Lower bounds from smaller clusters, for a trion on a neutral donor with hole mass 12 and electron mass 1

Five point charges move in continuous three-dimensional space, with H = Σ pᵢ²/2mᵢ + Σᵢ<ⱼ qᵢqⱼ/rᵢⱼ and ħ = 1. Particles 1 to 5 have charges +1, +1, −1, −1, −1 and masses ∞, 12, 1, 1, 1. E is the bottom of the spectrum. No exclusion principle is imposed, as if identical particles were bosons or all had different internal states. Labels such as 13 name groups of particles. Bound E by splitting H.

Bounds are rounded outwards (lower ones down, upper ones up). Gaps, and percentages of them, come from the printed numbers.

If H is split into pieces, E is at least the sum of their ground energies. An attraction −g/r with kinetic energy νk²/2, where the momentum k is conjugate to the separation, has the ground energy −g²/(2ν). An isolated pair has ν = 1/mᵢ + 1/mⱼ:
attracting pairs | g | ν | energy alone
13, 14, 15 | 1 | 1 | −0.5
23, 24, 25 | 1 | 13/12 | −6/13

Drop the repulsions (12, 34, 35, 45) and divide each particle's kinetic energy equally among its attractions. Rounded down, the pairs get ν₁₃ = ν₁₄ = ν₁₅ = 0.5; ν₂₃ = ν₂₄ = ν₂₅ = 0.5277, so E ≥ −½[3 × 1/0.5 + 3 × 1/0.5277] ≥ −5.8426. Tuning the shares was found to gain under 1%.

Any combination Σcₙpₙ with cⱼ − cᵢ = 1 (and c₁ = 0) is conjugate to the separation of i and j. A semidefinite program picks
k₁₃ = 0.118p₂ + p₃ + 0.05p₄ + 0.05p₅, ν₁₃ = 0.584
k₁₄ = 0.118p₂ + 0.05p₃ + p₄ + 0.05p₅, ν₁₄ = 0.584
k₁₅ = 0.118p₂ + 0.05p₃ + 0.05p₄ + p₅, ν₁₅ = 0.584
k₂₃ = −0.18p₂ + 0.82p₃ − 0.063p₄ − 0.063p₅, ν₂₃ = 0.605
k₂₄ = −0.18p₂ − 0.063p₃ + 0.82p₄ − 0.063p₅, ν₂₄ = 0.605
k₂₅ = −0.18p₂ − 0.063p₃ − 0.063p₄ + 0.82p₅, ν₂₅ = 0.605
To three decimals, Σνk² is 0.083p₂² + 0.999p₃² + 0.999p₄² + 0.999p₅², and twice the kinetic energy is 0.083p₂² + p₃² + p₄² + p₅². Unrounded, the latter minus the former is positive semidefinite. So E ≥ −½[3 × 1/0.584 + 3 × 1/0.605] ≥ −5.0479.

A triple can also keep part of a repulsion. Each takes a positive part of the kinetic form, which fixes its three ν (rounded here, with their shares of the isolated values; the rest of each is spent in triples that lack that pair). Its energy is at least inf (hφ)/φ for its Hamiltonian h and any φ > 0 (Barta). Here log φ is a polynomial of 255 terms in compactified distances, and Bernstein expansions verify the infimum. With optimized shares:
134 (and likewise 135, 145): potential −0.365/r₁₃ − 0.365/r₁₄ + 0.52/r₃₄, with ν₁₃ = 0.2388 (24%), ν₁₄ = 0.2388 (24%), ν₃₄ = 0.4326 (22%). Its pair 13 alone would have −0.2789, and the triple is above −0.27937.
234 (and likewise 235, 245): potential −0.365/r₂₃ − 0.365/r₂₄ + 0.48/r₃₄, with ν₂₃ = 0.2388 (22%), ν₂₄ = 0.2388 (22%), ν₃₄ = 0.0553 (2.8%). Its pair 23 alone would have −0.2789, and the triple is above −0.27936.
123 (and likewise 124, 125): potential −0.27/r₁₃ − 0.27/r₂₃ + (1/3)/r₁₂, with ν₁₃ = 0.2409 (24%), ν₂₃ = 0.2409 (22%), ν₁₂ < 0.0001. Its pair 13 alone would have −0.1513, and the triple is above −0.15177.
So E ≥ −3 × 0.27937 − 3 × 0.27936 − 3 × 0.15177 ≥ −2.1315.

From above, 300 correlated Gaussians give E ≤ −1.1535, in ball arithmetic. Relative to that energy:
pieces | E ≥ | gap | seconds
pairs, equal shares | −5.8426 | 407% | –
pairs, mixed momenta | −5.0479 | 338% | 0.03
triples | −2.1315 | 85% | 71
Thus −2.1315 ≤ E ≤ −1.1535, from the row for triples. Triples close 75% of the gap that pairs leave.

The rest is uncertified. The triples' own trial energies add up to −2.1277, so up to about 0.39% of their gap comes from bounding them, and the rest from the splitting. With the repulsions dropped, the best triples would give about −4.84. In the Gaussian state the repulsion is 0.608 (12) and 1.25 (34, 35, 45), or 48% of the pairs' gap of 3.8944. Each triple's mean in that state exceeds its bound. The last column is the loss, relative to |E|, of the best splitting without that triple and its copies.
triple | mean | excess, over all copies | loss without it
134 (×3) | −0.14657 | 0.39840 | 48%
234 (×3) | −0.15206 | 0.38190 | 48%
123 (×3) | −0.08587 | 0.19770 | 41%

The relaxations' optimal ⟨1/r⟩, beside the Gaussian state's:
pairs | coupling | pairs' optimum | triples' optimum | Gaussians
12 | +1 | dropped | 0.33 | 0.608
13, 14, 15 | −1 | 1.71 | 0.76 | 0.710
23, 24, 25 | −1 | 1.65 | 0.76 | 0.677
34, 35, 45 | +1 | dropped | under 0.004 | 0.416